Raising a lower bound with T1 and T2 operators, a few at a time: one Si=S bond of silanethione

Silanethione (H₂SSi, SMILES S=[SiH2]). Bond lengths in Å: S–Si 1.98. We keep 4 electrons in 6 localized RHF/cc-pVDZ orbitals, and freeze the other 28. Filled in the mean field: 1 = σ(S–Si), 2 = π(S–Si). Empty: 3 = π*(S–Si), 4 = σ*(S–Si), 5 = outer π(S–Si), 6 = outer σ(S–Si). Outer orbitals lie beyond the valence shells.

Let a_p and b_p remove an up and a down electron from orbital p, and E_pq = a_p†a_q + b_p†b_q. Then H = Σ h_pq E_pq + ½ Σ (pq|rs) (E_pq E_rs − δ_qr E_ps) is defined by these rounded integrals, with h_pq = h_qp and (pq|rs) = (qp|rs) = (rs|pq). Any others are set to zero. That can drop small repulsion integrals. With that and the rounding, this H is only a model of the active space. Energies are in millihartree.
h11 = −2066, h22 = −1513, h33 = −1145, h44 = −1154, h55 = −862, h66 = −906, h14 = −119, h16 = 189, h23 = −106, h25 = −222, h35 = 49, h46 = 1
(11|11) = 575, (11|22) = 403, (11|33) = 336, (11|44) = 438, (11|55) = 416, (11|66) = 417, (22|22) = 387, (22|33) = 304, (22|44) = 346, (22|55) = 373, (22|66) = 377, (33|33) = 333, (33|44) = 317, (33|55) = 295, (33|66) = 293, (44|44) = 382, (44|55) = 353, (44|66) = 351, (55|55) = 388, (55|66) = 372, (66|66) = 392
(12|12) = 51, (13|13) = 14, (14|14) = 82, (15|15) = 57, (16|16) = 58, (23|23) = 71, (24|24) = 19, (25|25) = 59, (26|26) = 59, (34|34) = 23, (35|35) = 24, (36|36) = 20, (45|45) = 26, (46|46) = 24
(11|14) = 33, (11|16) = −109, (11|23) = 22, (11|25) = 111, (22|14) = 45, (22|16) = −22, (22|23) = 58, (22|25) = 51, (22|35) = −18, (22|46) = 13, (33|14) = −17, (33|16) = −19, (33|23) = −20, (33|25) = 34, (44|14) = 20, (44|16) = −57, (44|23) = 15, (44|25) = 63, (55|14) = 52, (55|16) = −37, (55|23) = 56, (55|25) = 49, (55|35) = −21, (55|46) = 14, (66|14) = 50, (66|16) = −38, (66|23) = 60, (66|25) = 44, (66|35) = −21, (66|46) = 17
(12|15) = 51, (12|26) = 36, (12|34) = 28, (12|45) = 14, (13|24) = 15, (14|23) = 57, (15|26) = 27, (15|34) = 24, (15|45) = 19, (16|25) = −30, (16|46) = 13, (23|35) = −16, (23|46) = 18, (24|45) = 14, (25|35) = 15, (26|34) = 19, (26|36) = 19, (26|45) = 16, (35|46) = −12

E₀ is the lowest energy of this finite-basis H for 4 electrons with total spin 0. ⟨H⟩ is linear in the moments γ_pq = ⟨E_pq⟩ and Γ(pq|rs) = ⟨E_pq E_rs⟩ − δ_qr γ_ps, the spin-free one- and two-electron reduced density matrices (RDMs). As H is real, we can take the state to be real, with γ_pq = γ_qp and Γ(pq|rs) = Γ(rs|pq) = Γ(qp|sr). Minimizing ⟨H⟩ over all values of the moments that meet a chosen set of necessary conditions is a semidefinite program, and gives a lower bound (the variational 2-RDM method, or bootstrap).

Our operators are the excitations E_pq, the triplet excitations M_pq = √6 b_p†a_q, the singlet pairs S_pq = b_q a_p + b_p a_q, the triplet pairs T_pq = √6 a_q a_p, the hole pairs S† and T†, and c_p = √2 a_p and c†. The square roots only clear fractions. Averaging a state over all directions of its spin leaves γ and Γ unchanged, so we always do so, for trial states too. Then γ and Γ determine the averages of our operators' products, through ⟨a_p†a_q⟩ = γ_pq/2, ⟨a_p†b_r†b_s a_q⟩ = [2Γ(pq|rs) + Γ(ps|rq)]/6 and ⟨a_p†a_r†a_s a_q⟩ = [Γ(pq|rs) − Γ(ps|rq)]/6, and the same with a and b exchanged.

The N-representability conditions that we impose are:
- Sum rules, two for the number of electrons and one for the total spin: Σ γ_pp = 4, Σ_r Γ(pq|rr) = 3γ_pq and Σ_r Γ(pr|rq) = 0.
- The square O†O has ⟨O†O⟩ ≥ 0 for every real combination O of the operators in a chosen basis, so that their moment matrix ⟨A†B⟩ is positive semidefinite. It has a block for each type of operator, and the constant 1 counts as type E. Complete blocks give the P (S, T), Q (S†, T†) and G (E, M) conditions.

For a cubic operator O, the three-body terms cancel in the anticommutator {O†, O} = O†O + OO†, which we take as its square. So ⟨{O†, O}⟩ ≥ 0 is one more condition on the same moments (Erdahl). Cubic operators in the basis get blocks of their own, with entries ⟨{A†, B}⟩. The blocks Ec and Ma hold the products E_pq c_r (spin 1/2) and M_pq a_r (spin 3/2), and if complete they give the T2 condition. Sc and Ta hold S_pq c_r (spin 1/2) and T_pq a_r (spin 3/2), and give T1. Not all are independent, as S_pq c_r + S_qr c_p + S_rp c_q = 0. As in the T2′ condition, block Ec can also take linear operators L′ and L″, through ⟨(O + L′)†(O + L′) + (O + L″)(O + L″)†⟩ ≥ 0. We still write this as ⟨{O†, O}⟩, counting L′ and L″ among O's terms and marking them, as in c1′ and c1″.

This H is small enough to diagonalize, so we do that first. To make a trial state, we take the main kets of the exact lowest state, and optimize and round their amplitudes. This trial state, which we don't normalize, gives an upper bound. In its kets, pq creates the singlet pair a_p†b_q† + a_q†b_p†, and pp creates a_p†b_p†.
ψ = 1000|11 22⟩ − 143|11 33⟩ − 50|22 44⟩ − 39|11 66⟩ − 37|11 55⟩ − 34|11 23⟩ − 30|14 23⟩ − 26|22 66⟩ − 25|22 55⟩ + 22|12 34⟩ − 19|11 44⟩ − 15|14 33⟩ + 15|16 25⟩ − 14|15 26⟩ + 10|33 44⟩ + 7|11 35⟩ − 7|22 33⟩ + 5|33 55⟩ − 4|11 25⟩ + 4|16 33⟩ + 4|33 66⟩ + 3|25 33⟩ + 3|44 66⟩ + 3|55 66⟩ − 2|14 35⟩ + 2|16 22⟩ − 2|22 35⟩ + 2|23 55⟩ + 2|23 66⟩ − 2|25 44⟩ + 2|44 55⟩ + |15 36⟩ + |16 23⟩ − |16 35⟩ + |16 55⟩ + |23 46⟩ − |26 34⟩ + |26 45⟩ + |36 45⟩
Its energy is U ≈ −4722.187, and its correlation energy, counted from its first ket, is 36. The orbitals hold 1.98, 1.94, 0.05, 0.01, 0.01 and 0.01 electrons. By the gap we mean U minus the lower bound, and by a gain or loss a rise or fall of the lower bound. We also use E₀ to judge our progress and decide when to stop.

We start with every linear and quadratic operator in the basis. The bound is then −4724.323.

At each step we look for single operators or small groups that would rule out the current minimizer, and shortlist them, mainly by cheap estimates that use ψ. We try each candidate by solving again, and keep the one that raises the bound most per operator. Those that we show or work through are picked afterwards: the winner, and a sample that favours large gains and violations. Choices are made before rounding, and ties or very near ties are broken arbitrarily. Gains, losses and computed bounds follow from the rounded gaps, so a very small gain or loss shows as zero. Moments, matrix entries, weights and other diagnostics are each rounded from unrounded values, so they can disagree in the last digits, or show as zero when small. Numbers are computed in floating point unless they are called proved. Proved bounds are rounded outwards, and the windows between them come from the printed numbers, as do percentages. By the minimizer we mean the optimal moments, taken near their analytic centre if they aren't unique.

The dual solution is a certificate: it writes ⟨H⟩ as the bound plus nonnegative terms, such as weighted squares. A term's slack is its value in ψ, so the slacks add up to the gap and show where the bound, or ψ, falls short. In a tight certificate, an operator's square can therefore have a large weight only if the operator nearly annihilates ψ. A certificate's split into squares isn't unique, so squares that we quote in different places can come from different splits.

Step 1. The gap is 2.136. We try 17 candidates, and show 6.
Terms with most slack, taking at most one from each block: the square of E15 + 0.89 E26 + 0.62 E12 + 0.3 E43 + … with weight 117 has 0.30; the square of T25 + 0.67 T16 − 0.16 T23 + 0.14 T35 + … with weight 76 has 0.18; the square of M44 + 0.96 M23 + 0.95 M33 + 0.55 M11 + … with weight 11 has 0.14.
The off-diagonal moments that lower the minimizer's energy most, relative to ψ, are Γ(15|15) = −0.068 (−0.050 in ψ; coefficient 57 in ⟨H⟩, counting every term with this moment), Γ(14|14) = −0.111 (−0.099 in ψ; coefficient 82 in ⟨H⟩), Γ(14|23) = −0.165 (−0.157 in ψ; coefficient 114 in ⟨H⟩) and Γ(16|16) = −0.064 (−0.052 in ψ; coefficient 58 in ⟨H⟩).
Gains from some candidates: M31a3, M32a4 and M33a4 → 0.076; M31a4, M32a3 and M42a4 → 0.134; M31a4 and M41a3 → 0.045; M31a4 and M42a4 → 0.056; S12c6, S15c6 and S34c6 → 0.021; S12c6 and S34c6 → 0.017.
A larger group can help where its members can't. So when progress is slow, we may also add many of a block's operators at once, and repeatedly drop those that the certificate needs least. Of the groups along the way that are small enough for one step (never over 14) and keep over 15% of the gain that the pruning starts with, we take the one that gains most per operator. Blocks that are hardly violated or lack fewer than four operators are left out. A dash means that the operators added gain too little to be worth pruning, or that pruning left no such group. In blocks Ec, Ma and Sc the pruning starts from only 64 of the missing operators.
block | lowest eigenvalue if complete | missing operators | gain from all | group left by pruning | its gain | per operator
Ec | −0.015 | 228 | 2.054 | E12c3, E21c3, E31c2, E32c1, E33c1, E33c4, E41c1, c4′, c4″ | 0.265 | 0.029
Ma | −0.012 | 90 | 1.522 | M51a5, M52a6, M61a6, M62a5 | 0.207 | 0.052
Sc | −0.015 | 90 | 0.826 | S11c4, S12c3, S16c4, S22c1, S22c4, S23c1, S33c4, S55c4, S66c4 | 0.362 | 0.040
We keep M51a5, M52a6, M61a6 and M62a5.

Step 2. The gap is 1.929. We try 43 candidates, and show 7.
Slack in each block or other part of the certificate, leaving out any that rounds to zero: E 0.87, M 0.13, S 0.23, S† 0.13, T 0.51, Ma 0.06.
Gains from some candidates: M21a2, M21a3, M22a4 and M41a4 → 0.179; M21a3, M31a3 and M41a4 → 0.131; M21a5 → 0.019; M31a3 and M41a4 → 0.084; M31a4 and M41a3 → 0.038; M32a4, M33a4 and M41a4 → 0.114; S12c6 and S34c6 → 0.024.
We again add many operators at once and prune them. In blocks Ec, Ma and Sc the pruning starts from only 64 of the missing operators.
block | lowest eigenvalue if complete | missing operators | gain from all | group left by pruning | its gain | per operator
Ec | −0.013 | 228 | 1.847 | E14c1, E14c4, E21c2, E21c3, E23c4, E24c3, E31c3, E32c4, E33c1, E33c4, E41c4, E44c1, c1′, c4″ | 0.222 | 0.016
Ma | −0.011 | 86 | 1.315 | M11a2, M12a4, M13a4, M31a4, M41a3, M52a5, M62a6 | 0.218 | 0.031
Sc | −0.012 | 90 | 0.705 | S11c3, S11c4, S12c4, S15c4, S16c4, S22c3, S34c1, S44c3, S45c2, S46c1, S55c3, S55c4, S66c3, S66c4 | 0.151 | 0.011
We keep M21a2, M21a3, M22a4 and M41a4.

If a square averages to −v at the minimizer, forcing it up to zero should raise the bound by about kv²/2, where k is its stiffness. A new operator often gains more than that, since it allows other squares too. One extra solve gives the stiffness of every square: 1/k = gᵀ(∇²Φ)⁻¹g, where g is the gradient of that average with respect to the independent moments, and Φ = −μ Σ log det is the interior-point solver's barrier, summed over the blocks and scalar inequalities, at the central path's point with μ = gap/200.

Step 3. The gap is 1.750. We try 36 candidates, and show 8.
The minimizer has Γ(11|33) = 0.100 (0.092 in ψ). For A = M31a4,
⟨{A†, A}⟩ = 3γ33 − 2Γ(11|33) + Γ(11|44) − Γ(13|31) − Γ(14|41) − 2Γ(33|44) − Γ(34|43) = −0.0033
So O = A has ⟨{O†, O}⟩ = −0.0033, against 0.0029 in ψ.
Adding M31a4 would give the enlarged matrix the lowest eigenvalue −0.0033, whose eigenvector's square has stiffness 5100, which suggests a gain of 0.028. It gains 0.026.
Other candidates:
add | lowest eigenvector of the enlarged matrix | eigenvalue −v | eigenvector's square in ψ | k | kv²/2 | gain
E31c4 | E31c4 | −0.0017 | 0.0026 | 11000 | 0.016 | 0.015
M22a6 | 0.9 M61a6 − 0.3 M51a5 − 0.2 M52a6 − 0.2 M22a6 + … | −0.00076 | 0.00093 | 27000 | 0.008 | 0.014
M23a4, M32a4, M42a3 | 0.8 M42a3 + 0.5 M21a2 − 0.3 M32a4 + 0.2 M52a6 + … | −0.0044 | 0.0011 | 5100 | 0.049 | 0.107
M42a3 | 0.8 M42a3 + 0.4 M21a2 + 0.3 M52a6 + 0.2 M61a6 + … | −0.0024 | 0.00069 | 5800 | 0.017 | 0.029
M43a5 | 0.7 M51a5 − 0.5 M52a6 − 0.4 M62a5 + 0.1 M43a5 + … | −0.00018 | 0.00054 | 140000 | 0.002 | 0.006
M51a3 | 0.9 M51a5 − 0.2 M41a4 + 0.2 M21a2 + 0.06 M51a3 + … | −0.00048 | 0.00039 | 140000 | 0.016 | 0.031
M52a4 | 0.9 M51a5 − 0.3 M52a6 − 0.2 M41a4 − 0.09 M52a4 + … | −0.00032 | 0.00048 | 160000 | 0.008 | 0.019
We keep M23a4, M32a4 and M42a3. To see why M32a4 and M23a4 go together, note that (M32a4)†|11 33⟩ = −(M23a4)†|11 22⟩. These kets have amplitudes −143 and 1000 in ψ, so they cancel in the adjoint of M32a4 − 0.14 M23a4. Its square averages to 0.016 in ψ, against 0.13 for M32a4 alone.

Step 4. The gap is 1.643. We try 34 candidates, and show 7.
The minimizer has Γ(56|56) = 0.0047 (0.0041 in ψ; coefficient 0 in ⟨H⟩) and Γ(55|66) = 0.0029 (0.0025 in ψ). For A = M52a6, B = M62a5 and C = M32a6,
⟨{A†, A}⟩ = 3γ55 − 2Γ(22|55) + Γ(22|66) − Γ(25|52) − Γ(26|62) − 2Γ(55|66) − Γ(56|65) = 0.01387
⟨{A†, B}⟩ = −3Γ(56|56) = −0.01417, ⟨{B†, B}⟩ = 3γ66 + Γ(22|55) − 2Γ(22|66) − Γ(25|52) − Γ(26|62) − 2Γ(55|66) − Γ(56|65) = 0.01465
⟨{A†, C}⟩ = 3γ35 − 2Γ(22|35) − Γ(23|52) − 2Γ(35|66) − Γ(36|65) = −0.0122, ⟨{B†, C}⟩ = −3Γ(36|56) = 0.0021, ⟨{C†, C}⟩ = 3γ33 − 2Γ(22|33) + Γ(22|66) − Γ(23|32) − Γ(26|62) − 2Γ(33|66) − Γ(36|63) = 0.14
So O = A + 0.9B + 0.07C has ⟨{O†, O}⟩ = −0.00053, against 0.00044 in ψ.
Adding M32a6 would give eigenvalue −0.00041 and stiffness 120000, so we expect 0.010. It gains 0.025.
Other candidates:
add | eigenvector | −v | in ψ | k | kv²/2 | gain
E31c4 | E31c4 | −0.00041 | 0.0026 | 14000 | 0.001 | 0.002
M22a6 | 0.5 M42a3 − 0.5 M61a6 + 0.4 M21a2 + 0.2 M22a6 + … | −0.0016 | 0.0019 | 10000 | 0.013 | 0.017
M31a2 | 0.7 M21a2 − 0.4 M32a4 + 0.3 M42a3 − 0.03 M31a2 + … | −0.00083 | 0.00079 | 33000 | 0.011 | 0.048
M31a5 | 0.6 M51a5 − 0.4 M41a4 − 0.3 M52a6 − 0.1 M31a5 + … | −0.00030 | 0.00047 | 52000 | 0.002 | 0.010
M51a3 | 0.9 M51a5 − 0.3 M41a4 − 0.3 M52a6 + 0.06 M51a3 + … | −0.00054 | 0.00046 | 130000 | 0.019 | 0.044
S12c6, S24c6, S34c6 | S12c6 + 0.1 S24c6 + 0.08 S34c6 | −0.0027 | 0.00081 | 4800 | 0.017 | 0.022
We keep M31a2, which takes two electrons from σ(S–Si) and π(S–Si) and puts one into π*(S–Si).

Step 5. The gap is 1.595. We try 37 candidates, and show 6.
Off the diagonal, the energy is lowered most by Γ(23|23) = −0.289 (−0.276 in ψ; coefficient 71 in ⟨H⟩), Γ(14|14) = −0.110 (−0.099 in ψ; coefficient 82 in ⟨H⟩) and Γ(11|25) = −0.019 (−0.015 in ψ; coefficient 222 in ⟨H⟩).
The minimizer has Γ(13|31) = −0.055 (−0.050 in ψ; coefficient 14 in ⟨H⟩). For A = E31c4,
⟨{A†, A}⟩ = 2γ33 + Γ(11|44) + 2Γ(13|31) − Γ(33|44) = −0.00028
So O = A has ⟨{O†, O}⟩ = −0.00028, against 0.0026 in ψ.
Adding E31c4 would give eigenvalue −0.00028 and stiffness 14000, so we expect 0.001. It gains 0.000.
Other candidates:
add | eigenvector | −v | in ψ | k | kv²/2 | gain
M11a6 | 0.7 M61a6 + 0.4 M62a5 − 0.3 M21a2 + 0.2 M11a6 + … | −0.00094 | 0.0012 | 21000 | 0.009 | 0.017
M32a6 | 0.7 M52a6 + 0.5 M62a5 + 0.2 M42a3 + 0.06 M32a6 + … | −0.00046 | 0.00031 | 110000 | 0.012 | 0.026
M33a4 | 0.5 M41a4 − 0.5 M33a4 − 0.3 M51a5 + 0.3 M42a3 + … | −0.00049 | 0.00057 | 18000 | 0.002 | 0.006
M51a2 | 0.5 M51a5 − 0.5 M41a4 + 0.4 M62a5 + 0.005 M51a2 + … | −0.00014 | 0.00046 | 55000 | 0.001 | 0.002
M51a3 | 0.9 M51a5 − 0.3 M41a4 − 0.3 M52a6 + 0.06 M51a3 + … | −0.00055 | 0.00046 | 130000 | 0.020 | 0.042
We keep M51a3, which takes two electrons from σ(S–Si) and π*(S–Si) and puts one into outer π(S–Si).

Step 6. The gap is 1.553. We try 39 candidates, and show 6.
Gains from some candidates: E31c4 → 0.001; M11a6 → 0.020; M12a5 → 0.020; M22a6 → 0.018; M31a4 and M32a3 → 0.006; S12c6, S24c6 and S34c6 → 0.014.
We again add many operators at once and prune them. In blocks Ec, Ma and Sc the pruning starts from only 64 of the missing operators.
block | lowest eigenvalue if complete | missing operators | gain from all | group left by pruning | its gain | per operator
Ec | −0.010 | 228 | 1.471 | E11c1, E14c4, E21c2, E22c6, E23c4, E24c3, E26c2, E31c3, E33c4, E34c2, E41c4, E44c1, c1′, c1″ | 0.090 | 0.0064
Ma | −0.0072 | 77 | 0.939 | M11a4, M12a5, M13a5, M14a6, M23a6, M24a5, M31a5, M32a6, M33a4, M41a6, M42a5, M52a4, M61a4, M62a3 | 0.459 | 0.033
Sc | −0.010 | 90 | 0.428 | – | – | –
We keep M11a4, M12a5, M13a5, M14a6, M23a6, M24a5, M31a5, M32a6, M33a4, M41a6, M42a5, M52a4, M61a4 and M62a3.

Step 7. The gap is 1.094. We try 23 candidates, and show 10.
Slack by part: E 0.51, M 0.03, S 0.12, S† 0.06, T 0.12, Ma 0.25.
Terms with most slack: the square of E14 − 0.43 E16 + 0.37 E23 + 0.31 E25 + … with weight 229 has 0.16; the square of M61a4 − 0.86 M42a5 + 0.67 M62a3 − 0.59 M52a4 + … with weight 26 has 0.11.
(a) The minimizer has Γ(16|61) = −0.0009 (−0.0016 in ψ; coefficient 58 in ⟨H⟩) and Γ(22|25) = −0.0059 (−0.0074 in ψ; coefficient 102 in ⟨H⟩). For A = M61a6, B = M52a6 and C = M22a6,
⟨{A†, A}⟩ = 3γ66 − Γ(11|66) − 2Γ(16|61) − 3Γ(66|66) = 0.00292
⟨{A†, B}⟩ = −2Γ(12|56) − Γ(16|52) = 0.00579, ⟨{B†, B}⟩ = 3γ55 − 2Γ(22|55) + Γ(22|66) − Γ(25|52) − Γ(26|62) − 2Γ(55|66) − Γ(56|65) = 0.0126
⟨{A†, C}⟩ = −2Γ(12|26) − Γ(16|22) = 0.0026, ⟨{B†, C}⟩ = 3γ25 − 3Γ(22|25) − 2Γ(25|66) − Γ(26|65) = −0.0052, ⟨{C†, C}⟩ = 3γ22 − 3Γ(22|22) − Γ(22|66) − 2Γ(26|62) = 0.033
So O = A − 0.5B − 0.2C has ⟨{O†, O}⟩ = −0.00048, against 0.0014 in ψ.
Adding M22a6 would give eigenvalue −0.0017 and stiffness 23000, so we expect 0.033. It gains 0.062.
(b) The minimizer has Γ(11|25) = −0.0172 (−0.0151 in ψ; coefficient 222 in ⟨H⟩) and Γ(15|51) = −0.0010 (−0.0016 in ψ; coefficient 57 in ⟨H⟩). For A = M51a5, B = M62a5, C = M21a5 and D = M12a5,
⟨{A†, A}⟩ = 3γ55 − Γ(11|55) − 2Γ(15|51) − 3Γ(55|55) = 0.00400
⟨{A†, B}⟩ = −2Γ(12|65) − Γ(15|62) = −0.00657, ⟨{B†, B}⟩ = 3γ66 + Γ(22|55) − 2Γ(22|66) − Γ(25|52) − Γ(26|62) − 2Γ(55|66) − Γ(56|65) = 0.0125
⟨{A†, C}⟩ = 3γ25 − 2Γ(11|25) − Γ(12|51) − 3Γ(25|55) = 0.00351, ⟨{B†, C}⟩ = −3Γ(12|62) = 0.0017, ⟨{C†, C}⟩ = 3γ22 − 2Γ(11|22) + Γ(11|55) − Γ(12|21) − Γ(15|51) − 2Γ(22|55) − Γ(25|52) = 0.0317
⟨{A†, D}⟩ = −3Γ(12|15) = 0.0080, ⟨{B†, D}⟩ = 3γ16 − Γ(12|26) − Γ(15|56) − 2Γ(16|22) − 2Γ(16|55) = −0.0049, ⟨{C†, D}⟩ = −3Γ(12|12) = −0.020, ⟨{D†, D}⟩ = 3γ11 − 2Γ(11|22) − 2Γ(11|55) − Γ(12|21) − Γ(15|51) + Γ(22|55) − Γ(25|52) = 0.15
So O = A + 0.5B − 0.2C − 0.06D has ⟨{O†, O}⟩ = −0.00053, against 0.0018 in ψ.
Adding M21a5 would give eigenvalue −0.0017 and stiffness 17000, so we expect 0.025. It gains 0.058.
Gains from other candidates: M12a3 → 0.008; M21a5 and M51a2 → 0.104; M51a2 → 0.020; M53a4 → 0.004; M54a5 → 0.007; M63a5 → 0.008; S12c5, S24c5 and S34c5 → 0.007; S12c5 and S34c5 → 0.001.
We keep M22a6, which takes two electrons from π(S–Si) and outer σ(S–Si) and puts one into π(S–Si).

Step 8. The gap is 1.032. We try 22 candidates, and show 6.
Off the diagonal, the energy is lowered most by Γ(11|25) = −0.019 (−0.015 in ψ; coefficient 222 in ⟨H⟩), Γ(15|26) = −0.095 (−0.083 in ψ; coefficient 54 in ⟨H⟩) and γ14 = 0.0116 (0.0091 in ψ; coefficient −238 in ⟨H⟩).
For A = S12c5, B = S24c5 and C = S34c5,
⟨{A†, A}⟩ = 4 − 2γ11 − 2γ22 − 2γ55 + 2Γ(11|22) + Γ(11|55) + 2Γ(12|21) + Γ(22|55) = 0.0221
⟨{A†, B}⟩ = −2γ14 + 2Γ(12|24) + 2Γ(14|22) + Γ(14|55) = −0.0186, ⟨{B†, B}⟩ = 4 − 2γ22 − 2γ44 − 2γ55 + 2Γ(22|44) + Γ(22|55) + 2Γ(24|42) + Γ(44|55) = 0.10
⟨{A†, C}⟩ = 2Γ(13|24) + 2Γ(14|23) = −0.296, ⟨{B†, C}⟩ = −2γ23 + 2Γ(23|44) + Γ(23|55) + 2Γ(24|43) = 0.11, ⟨{C†, C}⟩ = 4 − 2γ33 − 2γ44 − 2γ55 + 2Γ(33|44) + Γ(33|55) + 2Γ(34|43) + Γ(44|55) = 3.87
So O = A + 0.1B + 0.07C has ⟨{O†, O}⟩ = −0.0016, against 0.00068 in ψ.
Adding S12c5, S24c5 and S34c5 would give eigenvalue −0.0016 and stiffness 6100, so we expect 0.008. They gain 0.008, though none of them helps alone.
Other candidates:
add | eigenvector | −v | in ψ | k | kv²/2 | gain
M12a3 | 0.6 M21a2 + 0.5 M31a5 + 0.3 M52a6 − 0.1 M12a3 + … | −0.00028 | 0.0013 | 45000 | 0.002 | 0.006
M21a5 | 0.5 M51a5 − 0.5 M21a2 + 0.4 M62a5 − 0.2 M21a5 + … | −0.0013 | 0.0014 | 30000 | 0.025 | 0.044
M21a5, M34a5, M51a2 | 0.6 M51a5 − 0.5 M21a2 + 0.4 M62a5 − 0.4 M21a5 + … | −0.0026 | 0.0023 | 14000 | 0.047 | 0.123
M21a5, M51a2 | 0.5 M51a5 − 0.4 M21a2 + 0.4 M62a5 + 0.3 M31a5 + … | −0.0023 | 0.0018 | 19000 | 0.050 | 0.093
M64a6 | 0.5 M41a6 − 0.4 M62a3 − 0.4 M52a4 − 0.2 M64a6 + … | −0.00015 | 0.0012 | 140000 | 0.002 | 0.005
We keep M21a5 and M51a2.

Step 9. The gap is 0.939. We try 20 candidates, and show 4.
Gains from some candidates: M34a5 → 0.030; M43a5 → 0.011; M63a5 → 0.009; S12c6, S24c6 and S34c6 → 0.010.
We again add many operators at once and prune them. In blocks Ec and Sc the pruning starts from only 64 of the missing operators.
block | lowest eigenvalue if complete | missing operators | gain from all | group left by pruning | its gain | per operator
Ec | −0.0060 | 228 | 0.857 | – | – | –
Ma | −0.0037 | 60 | 0.325 | M12a3, M34a5, M35a6, M53a6 | 0.082 | 0.021
Sc | −0.0044 | 90 | 0.129 | S11c4, S12c3, S13c5, S16c4, S22c1, S22c4, S33c4, S45c2, S55c4, S66c4 | 0.042 | 0.0042
We keep M34a5, which takes two electrons from σ*(S–Si) and outer π(S–Si) and puts one into π*(S–Si).

Step 10. The gap is 0.909. We try 24 candidates, and show 8.
For A = S12c6, B = S24c6 and C = S34c6,
⟨{A†, A}⟩ = 4 − 2γ11 − 2γ22 − 2γ66 + 2Γ(11|22) + Γ(11|66) + 2Γ(12|21) + Γ(22|66) = 0.0218
⟨{A†, B}⟩ = −2γ14 + 2Γ(12|24) + 2Γ(14|22) + Γ(14|66) = −0.0185, ⟨{B†, B}⟩ = 4 − 2γ22 − 2γ44 − 2γ66 + 2Γ(22|44) + Γ(22|66) + 2Γ(24|42) + Γ(44|66) = 0.10
⟨{A†, C}⟩ = 2Γ(13|24) + 2Γ(14|23) = −0.294, ⟨{B†, C}⟩ = −2γ23 + 2Γ(23|44) + Γ(23|66) + 2Γ(24|43) = 0.11, ⟨{C†, C}⟩ = 4 − 2γ33 − 2γ44 − 2γ66 + 2Γ(33|44) + Γ(33|66) + 2Γ(34|43) + Γ(44|66) = 3.87
So O = A + 0.1B + 0.07C has ⟨{O†, O}⟩ = −0.0016, against 0.00068 in ψ.
Adding S12c6, S24c6 and S34c6 would give eigenvalue −0.0016 and stiffness 6200, so we expect 0.008. They gain 0.006, though none of them helps alone.
Other candidates:
add | eigenvector | −v | in ψ | k | kv²/2 | gain
M11a6 | 0.8 M61a6 − 0.3 M52a6 − 0.2 M32a6 + 0.2 M11a6 + … | −0.00041 | 0.00062 | 78000 | 0.007 | 0.017
M12a3, M35a6 | 0.5 M21a2 + 0.4 M31a5 − 0.3 M62a5 − 0.3 M32a4 + … | −0.00067 | 0.00093 | 43000 | 0.010 | 0.026
M25a6 | 0.5 M62a5 + 0.4 M51a5 − 0.3 M62a3 + 0.012 M25a6 + … | −0.00029 | 0.00071 | 160000 | 0.007 | 0.016
M43a5 | 0.5 M21a2 + 0.5 M51a5 + 0.3 M52a4 + 0.2 M43a5 + … | −0.00057 | 0.00086 | 57000 | 0.009 | 0.018
M55a6 | 0.4 M52a6 + 0.4 M41a6 + 0.4 M21a2 + 0.3 M55a6 + … | −0.00034 | 0.0010 | 140000 | 0.008 | 0.015
M63a5 | 0.5 M21a2 + 0.4 M62a3 − 0.4 M62a5 + 0.1 M63a5 + … | −0.00017 | 0.00091 | 140000 | 0.002 | 0.007
M64a6 | 0.4 M52a4 + 0.4 M62a3 − 0.3 M62a5 + 0.2 M64a6 + … | −0.00021 | 0.00090 | 130000 | 0.003 | 0.007
We keep M43a5, which takes two electrons from π*(S–Si) and outer π(S–Si) and puts one into σ*(S–Si). Since M43a5 takes an electron from the nearly empty outer π(S–Si), and its adjoint takes an electron from the nearly empty σ*(S–Si), both nearly annihilate ψ, and its square averages to only 0.022 there.

Step 11. The gap is 0.891. We try 24 candidates, and show 9.
The minimizer has Γ(16|61) = −0.0009 (−0.0016 in ψ; coefficient 58 in ⟨H⟩) and γ16 = 0.0009 (0.0018 in ψ; coefficient 378 in ⟨H⟩). For A = M61a6, B = M52a6, C = M11a6 and D = M22a6,
⟨{A†, A}⟩ = 3γ66 − Γ(11|66) − 2Γ(16|61) − 3Γ(66|66) = 0.002656
⟨{A†, B}⟩ = −2Γ(12|56) − Γ(16|52) = 0.005355, ⟨{B†, B}⟩ = 3γ55 − 2Γ(22|55) + Γ(22|66) − Γ(25|52) − Γ(26|62) − 2Γ(55|66) − Γ(56|65) = 0.01243
⟨{A†, C}⟩ = 3γ16 − 3Γ(11|16) − 3Γ(16|66) = −0.00282, ⟨{B†, C}⟩ = −Γ(11|25) − 2Γ(12|51) = 0.00032, ⟨{C†, C}⟩ = 3γ11 − 3Γ(11|11) − Γ(11|66) − 2Γ(16|61) = 0.0254
⟨{A†, D}⟩ = −2Γ(12|26) − Γ(16|22) = 0.00227, ⟨{B†, D}⟩ = 3γ25 − 3Γ(22|25) − 2Γ(25|66) − Γ(26|65) = −0.0012, ⟨{C†, D}⟩ = −Γ(11|22) − 2Γ(12|21) = −0.0085, ⟨{D†, D}⟩ = 3γ22 − 3Γ(22|22) − Γ(22|66) − 2Γ(26|62) = 0.033
So O = A − 0.4B + 0.1C − 0.06D has ⟨{O†, O}⟩ = −0.000084, against 0.00051 in ψ.
Adding M11a6 would give eigenvalue −0.00037 and stiffness 85000, so we expect 0.006. It gains 0.015.
Other candidates:
add | eigenvector | −v | in ψ | k | kv²/2 | gain
M11a2, M31a4, M42a4, M51a6 | 0.5 M51a6 + 0.5 M31a4 + 0.5 M11a2 − 0.4 M42a4 | −0.00041 | 0.00062 | 90000 | 0.008 | 0.009
M12a3, M35a6, M53a6 | 0.4 M31a5 + 0.3 M33a4 + 0.3 M53a6 − 0.3 M62a5 + … | −0.0012 | 0.0010 | 44000 | 0.032 | 0.062
M12a3, M35a6, M53a6, M63a5 | 0.3 M12a3 − 0.3 M22a4 − 0.3 M53a6 + 0.3 M63a5 + … | −0.0018 | 0.0013 | 32000 | 0.052 | 0.087
M12a3, M35a6, M63a5 | 0.4 M31a5 − 0.3 M63a5 + 0.3 M21a2 + 0.3 M33a4 + … | −0.0012 | 0.0012 | 32000 | 0.023 | 0.043
M25a6 | 0.5 M62a5 + 0.4 M51a5 − 0.3 M62a3 + 0.012 M25a6 + … | −0.00029 | 0.00066 | 150000 | 0.006 | 0.017
M54a5 | 0.5 M62a3 + 0.4 M52a4 − 0.4 M62a5 − 0.2 M54a5 + … | −0.00015 | 0.00067 | 200000 | 0.002 | 0.006
S12c6, S15c6, S34c6 | S12c6 + 0.08 S34c6 + 0.04 S15c6 | −0.00056 | 0.0017 | 6100 | 0.001 | 0.001
S12c6, S24c6, S34c6 | S12c6 + 0.1 S24c6 + 0.07 S34c6 | −0.0016 | 0.00069 | 6300 | 0.008 | 0.007
We keep M12a3, M35a6, M53a6 and M63a5.

Step 12. The gap is 0.804. We try 18 candidates, and show 8.
Terms with most slack: the square of E14 + 0.33 E23 − 0.19 E16 − 0.18 E33 + … with weight 287 has 0.14; the square of M61a4 − 0.86 M31a5 + 0.78 M41a6 + 0.65 M52a6 + … with weight 15 has 0.09.
(a) The minimizer has Γ(16|61) = −0.0009 (−0.0016 in ψ; coefficient 58 in ⟨H⟩) and Γ(16|52) = −0.0059 (−0.0054 in ψ; coefficient −60 in ⟨H⟩). For A = M61a6, B = M52a6, C = M11a6 and D = M32a6,
⟨{A†, A}⟩ = 3γ66 − Γ(11|66) − 2Γ(16|61) − 3Γ(66|66) = 0.002580
⟨{A†, B}⟩ = −2Γ(12|56) − Γ(16|52) = 0.005356, ⟨{B†, B}⟩ = 3γ55 − 2Γ(22|55) + Γ(22|66) − Γ(25|52) − Γ(26|62) − 2Γ(55|66) − Γ(56|65) = 0.01260
⟨{A†, C}⟩ = 3γ16 − 3Γ(11|16) − 3Γ(16|66) = −0.00260, ⟨{B†, C}⟩ = −Γ(11|25) − 2Γ(12|51) = 0.00033, ⟨{C†, C}⟩ = 3γ11 − 3Γ(11|11) − Γ(11|66) − 2Γ(16|61) = 0.0265
⟨{A†, D}⟩ = −2Γ(12|36) − Γ(16|32) = 0.00038, ⟨{B†, D}⟩ = 3γ35 − 2Γ(22|35) − Γ(23|52) − 2Γ(35|66) − Γ(36|65) = −0.0075, ⟨{C†, D}⟩ = −Γ(11|23) − 2Γ(12|31) = −0.0025, ⟨{D†, D}⟩ = 3γ33 − 2Γ(22|33) + Γ(22|66) − Γ(23|32) − Γ(26|62) − 2Γ(33|66) − Γ(36|63) = 0.134
So O = A − 0.44B + 0.1C − 0.03D has ⟨{O†, O}⟩ = −0.000063, against 0.00033 in ψ.
Adding M11a6 would give eigenvalue −0.00044 and stiffness 78000, so we expect 0.008. It gains 0.018.
(b) For A = S12c6, B = S24c6 and C = S34c6,
⟨{A†, A}⟩ = 4 − 2γ11 − 2γ22 − 2γ66 + 2Γ(11|22) + Γ(11|66) + 2Γ(12|21) + Γ(22|66) = 0.02283
⟨{A†, B}⟩ = −2γ14 + 2Γ(12|24) + 2Γ(14|22) + Γ(14|66) = −0.0180, ⟨{B†, B}⟩ = 4 − 2γ22 − 2γ44 − 2γ66 + 2Γ(22|44) + Γ(22|66) + 2Γ(24|42) + Γ(44|66) = 0.097
⟨{A†, C}⟩ = 2Γ(13|24) + 2Γ(14|23) = −0.2942, ⟨{B†, C}⟩ = −2γ23 + 2Γ(23|44) + Γ(23|66) + 2Γ(24|43) = 0.110, ⟨{C†, C}⟩ = 4 − 2γ33 − 2γ44 − 2γ66 + 2Γ(33|44) + Γ(33|66) + 2Γ(34|43) + Γ(44|66) = 3.87
So O = A + 0.1B + 0.07C has ⟨{O†, O}⟩ = −0.00049, against 0.00068 in ψ.
Adding S12c6, S24c6 and S34c6 would give eigenvalue −0.00051 and stiffness 9400, so we expect 0.001. They gain 0.001.
Gains from other candidates: M25a6 → 0.015; M31a4 and M41a3 → 0.002; M31a4, M41a3 and M42a4 → 0.003; M44a6 → 0.014; M53a4 → 0.011; M64a6 → 0.004.
We keep M11a6, which takes two electrons from σ(S–Si) and outer σ(S–Si) and puts one into σ(S–Si).

Step 13. The gap is 0.786. We try 18 candidates, and show 8.
Slack by part: E 0.32, S 0.08, S† 0.05, T 0.05, Ma 0.29.
add | eigenvector | −v | in ψ | k | kv²/2 | gain
M25a6 | 0.5 M62a5 + 0.3 M51a5 + 0.3 M32a6 + 0.012 M25a6 + … | −0.00027 | 0.00084 | 150000 | 0.005 | 0.015
M31a4, M42a4, M43a4 | M31a4 − 0.2 M42a4 − 0.1 M43a4 | −0.00049 | 0.00088 | 15000 | 0.002 | 0.002
M31a4, M42a4, M63a4 | M31a4 − 0.3 M42a4 + 0.08 M63a4 | −0.00051 | 0.00088 | 16000 | 0.002 | 0.002
M33a6 | 0.5 M32a6 + 0.4 M52a6 − 0.4 M61a4 + 0.1 M33a6 + … | −0.00022 | 0.00034 | 180000 | 0.004 | 0.011
M44a6 | 0.6 M52a6 + 0.4 M21a2 + 0.3 M42a5 − 0.2 M44a6 + … | −0.00031 | 0.00058 | 160000 | 0.008 | 0.017
M53a4 | 0.6 M62a3 − 0.3 M41a6 − 0.3 M62a5 − 0.2 M53a4 + … | −0.00024 | 0.00070 | 190000 | 0.005 | 0.010
M55a6 | 0.4 M52a6 + 0.4 M42a5 + 0.4 M41a6 + 0.3 M55a6 + … | −0.00029 | 0.00060 | 120000 | 0.005 | 0.011
S12c6, S24c6, S34c6 | S12c6 + 0.1 S24c6 + 0.07 S34c6 | −0.00048 | 0.00069 | 9300 | 0.001 | 0.001
We keep M44a6, which takes two electrons from σ*(S–Si) and outer σ(S–Si) and puts one into σ*(S–Si).

At step 10 we also tried adding many operators at once and pruning them, but got no better small group. With 38 operators added, the bound is −4722.956 and the gap is 0.769. We stop here to keep the program small.

To judge what completing one block would gain, we can add up kv²/2 over the negative eigenvectors that it would have at the last minimizer:
block | lowest eigenvalue | Σ kv²/2 | gain
Ec | −0.0046 | 1.8 | 0.687
Ma | −0.0020 | 0.14 | 0.155
Sc | −0.0035 | 0.087 | 0.096
Ta | 0.0004 | 0 | 0.000
Completing every cubic block would leave a gap of 0.081.

To see which of the first 12 choices still matter, we take each out of the final basis in turn:
operators | gain when added | loss if removed now
M51a5, M52a6, M61a6, M62a5 | 0.207 | 0.361
M21a2, M21a3, M22a4, M41a4 | 0.179 | 0.424
M23a4, M32a4, M42a3 | 0.107 | 0.136
M31a2 | 0.048 | 0.025
M51a3 | 0.042 | 0.079
M11a4, M12a5, M13a5, M14a6, M23a6, M24a5, M31a5, M32a6, M33a4, M41a6, M42a5, M52a4, M61a4, M62a3 | 0.459 | 0.600
M22a6 | 0.062 | 0.032
M21a5, M51a2 | 0.093 | 0.077
M34a5 | 0.030 | 0.038
M43a5 | 0.018 | 0.030
M12a3, M35a6, M53a6, M63a5 | 0.087 | 0.093
M11a6 | 0.018 | 0.021

A cheaper search takes the candidate with the highest score per operator at each step, without trying the others. Let −v be the lowest eigenvalue that the candidate's block would have at the minimizer, and s the average in ψ of that eigenvector's square. To offset the factors √6, we divide the violations in blocks Ma and Ta by 1.5 before comparing them. From the same start, each score picks up to 13 operators, and stops sooner if it finds no candidate that fits. These are its picks, and the gap after each:
By the violation v: S12c6 and S34c6 → 2.119; M31a3, M32a4 and M33a4 → 2.055; M41a4 → 1.980; M61a6 → 1.932; M51a5 → 1.895; M62a5 → 1.805; M31a4 → 1.795; M42a4 → 1.759; M13a4 → 1.728; M11a4 → 1.708.
By the relative violation v/(v + s): M31a4 and M42a4 → 2.080; M32a3 → 2.002; M13a4 → 1.938; M12a4 → 1.865; M41a3 → 1.724; M32a5 → 1.698; M43a4 → 1.622; M41a2 → 1.554; M52a3 → 1.550; M54a6 → 1.534; M11a3 → 1.522; M63a6 → 1.515.
By their product v²/(v + s): M31a3, M32a4 and M33a4 → 2.060; M41a4 → 1.983; M21a3 → 1.914; M61a6 → 1.855; M31a4 and M42a4 → 1.826; M51a5 → 1.787; M62a5 → 1.704; M23a4 → 1.642; M13a4 → 1.621; M52a6 → 1.594.
By the estimate kv²/2, capped at gap × v/(v + s): M21a3, M32a4, M33a4 and M41a4 → 2.024; M31a3 → 1.914; M21a2 → 1.838; M62a5 → 1.764; M23a4 → 1.680; M21a5 → 1.656; M52a6 → 1.639; M61a6 → 1.621; M51a3 → 1.576; M42a3 → 1.554.
The search above, which also added many operators at once and pruned them, left 1.553 after 13 operators.

The sum-of-squares certificate for the conditions that we chose, rounded to rational numbers and verified in exact arithmetic, proves E₀ ≥ −4722.957. These are some of its main squares:
weight | operator | slack
302 | E14 + 0.32 E23 − 0.17 E33 + 0.13 E32 + … | 0.13
84 | M51a5 + 0.29 M21a2 + 0.27 M33a4 + 0.18 M42a3 + … | 0.04
54 | M61a4 − 0.48 M32a6 + 0.34 M62a3 − 0.32 M52a4 + … | 0.05
44 | M52a6 + 0.58 M62a5 + 0.47 M21a2 + 0.18 M42a5 + … | 0.02
35 | M62a3 − 0.79 M41a6 + 0.36 M31a5 − 0.28 M42a5 + … | 0.04
29 | M42a5 + 0.72 M33a4 + 0.61 M52a4 − 0.47 M31a5 + … | 0.03
Note that E14|14 23⟩ = 2 E32|11 22⟩ and E14|12 34⟩ = −E32|11 22⟩. In ψ, |14 23⟩, |12 34⟩ and |11 22⟩ have amplitudes −30, 22 and 1000, so they cancel in E14 + 0.082 E32. Its square averages to 0.0062 in ψ, against 0.019 for E14 alone.
Since M42a5 takes an electron from the nearly empty outer π(S–Si), and its adjoint takes an electron from the nearly empty σ*(S–Si), both nearly annihilate ψ, and its square averages to only 0.024 there.

With the trial state, we have proved −4722.957 ≤ E₀ ≤ −4722.187, a window of 0.770, or 2.1% of ψ's correlation energy. Our earlier diagonalization gave E₀ ≈ −4722.240, so the lower bound is off by 0.717 and the upper by 0.053.